The dipole moment μ_z of thioketene from density matrices under an energy cap

Thioketene, H₂CCS, is planar (yz), with C–C′–S in that order along the twofold axis z. It has C–H = 1.09 Å, C–C′ = 1.31 Å, C′–S = 1.56 Å and ∠HCC′ = 121°. Ĥ is the Coulomb Hamiltonian of 8 electrons (22 more are frozen) in 8 orbitals: 9a₁² 2b₁² 3b₂² 3b₁² of Hartree–Fock (RHF) in cc-pVDZ, and the lowest 4 of the 6 virtual combinations closest to the STO-3G space. Its rounded integrals define a finite-basis problem, not the continuum one. Energies are in mEh, with totals counted from E(RHF) = −474.381 Eh. The Fock levels are 9a₁ −585 (65% on S), 2b₁ −499 (46% on C′), 3b₂ −423 (65% on S), 3b₁ −326 (56% on S), 4b₂ 145 (58% on C′), 4b₁ 273 (49% on C′), 10a₁ 463 (46% on S) and 11a₁ 609 (51% on H). Percentages are uncertified weights of orbitals on sets of like atoms and, below, of vectors in excitations i → a of the RHF determinant (only the largest are listed).

ψ is the lowest of 480 ¹A₁ states (in C₂v), and A is the dipole moment μ_z, Σqz over all charges q, about the centre of nuclear charge (in D). Operators are projected on these states. Enclose ⟨A⟩ in ψ by semidefinite programs over the 337 elements of the one- and two-electron density matrices, given the electron number N, the spin S and an upper bound U on the energy. Bounds are rounded outwards. Widths are taken from the printed bounds; other table entries, intermediate steps and diagnostics use unrounded values.

The one-electron matrix of A has the rounded eigenvalues −5.54, −5.3, −4.72, 1.11, 2.17, 3.41, 8.38, 10.78, and the frozen electrons add 6.55. Filling the unrounded ones from either end with 4 pairs gives A₋ = −22.4 ≤ A ≤ A₊ = 56.1. Shell by shell, RHF gives 6.546 (frozen electrons) − 2×3.355 (9a₁) + 2×0.914 (2b₁) − 2×1.880 (3b₂) + 2×0.279 (3b₁) ≈ −1.54. Every state has ⟨O†O⟩ ≥ 0 for O ~ aa (D), a†a† (Q) and a†a (G), and ⟨O†O + OO†⟩ ≥ 0 for aaa (T1) and a†aa (T2). For O ~ a†a that keep its spin and spatial symmetry, the eigenstate ψ also obeys 7 Brillouin equations ⟨[Ĥ, O]⟩ = 0 (B) and, being the lowest, stability, ⟨[O†, [Ĥ, O]]⟩ ≥ 0 (St). So ⟨A⟩ lies between the extremes of A over all density matrices that pass these tests and have ⟨Ĥ⟩ ≤ U; no gap is needed. With U = −60.07, from full CI, verified dual solutions give these intervals, whose widths are in units of 0.498, the distance from RHF's −1.539 to the uncertified true −1.041:
conditions | largest block | seconds | energy ≥ | ⟨A⟩ | width
D and occupations ≤ 2 | 15 | 0.12 | −1609 | [−18.0, 28.8] | 94
DQ | 15 | 0.14 | −242 | [−6.5, 12.7] | 39
DQG | 22 | 0.33 | −65.0 | [−2.5, 0.5] | 6.0
DQG + B | 22 | 0.31 | −65.0 | [−1.38, −0.51] | 1.7
DQG + T1 + T2 | 144 | 7.1 | −60.22 | [−1.29, −0.78] | 1.0
DQG + T1 + T2 + B | 144 | 6.6 | −60.22 | [−1.11, −0.96] | 0.30

B removes 71% of the DQG width. It cannot raise the energy bound, since the relaxed set is closed under orbital rotations. T1 and T2 take the distance from that bound to U from 4.93 to 0.15, for which a square-root law predicts a width of 3×√(0.15/4.93) ≈ 0.52; it is 0.51. Keeping occupations between 0 and 2, DQG + B gives [−1.6, −0.2] without D, [−1.6, −0.1] without Q and [−2.4, 11.5] without G.

On states of this N and S, with the squares O†O sorted by O's spin, the DQG certificates read, with rounded multipliers, A + 2.5 ⪰ 0.148(U − Ĥ) + squares, whose mean in ψ includes 57% from singlet G, 16% from triplet G and 11% from singlet Q; and 0.5 − A ⪰ 0.151(U − Ĥ) + squares, whose mean in ψ includes 58% from singlet G, 13% from singlet Q and 13% from triplet G. DQG's extreme one-electron density matrices (uncertified) differ most in:
element | of A | at the minimum | in ψ | at the maximum
3b₁–4b₁ | 4.12 | −0.059 | 0.011 | 0.098
3b₂–4b₂ | 3.87 | −0.036 | 0.039 | 0.110
9a₁–10a₁ | 3.14 | −0.031 | −0.009 | 0.012
2b₁–4b₁ | 0.53 | −0.043 | −0.020 | −0.009
The minimum has |⟨[Ĥ, O]⟩| = 100 for the rotation of 3b₁ into 4b₁, and a violated doublet T2 condition, led by a†(3b₁) a(2b₁) a(4b₁). The maximum has |⟨[Ĥ, O]⟩| = 110 for the rotation of 3b₁ into 4b₁, and a violated doublet T2 condition, led by a†(3b₁) a(2b₁) a(4b₁).

Looser caps give these intervals, beside the extremes over genuine states under the same cap:
cap U | all ¹A₁ states (uncertified) | DQG | DQG + B | DQG + B + St
none | – | [−22.4, 56.1] | [−18.0, 55.5] | [−9.5, 30.4]
0 (RHF) | [−6.1, 4.1] | [−6.3, 4.4] | [−2.5, 1.2] | [−2.5, 1.2]
−56.7 (CISD) | [−2.2, 0.2] | [−2.9, 1.0] | [−1.5, −0.3] | [−1.5, −0.3]
−60.07 (full CI) | [−1.11, −0.97] | [−2.5, 0.5] | [−1.38, −0.51] | [−1.38, −0.51]

Under the RHF and CISD caps, DQG + B gives a narrower interval than perfect knowledge of which density matrices belong to states would. With no cap, B and St leave 51% of DQG's interval, and B alone 94%. The RHF value, −1.539, is first excluded by DQG + B, and DQG + T1 + T2 + B proves that correlation in this space raises ⟨A⟩ by 0.42 to 0.58 D. ⟨A⟩ is negative, as DQG + B is the first to prove.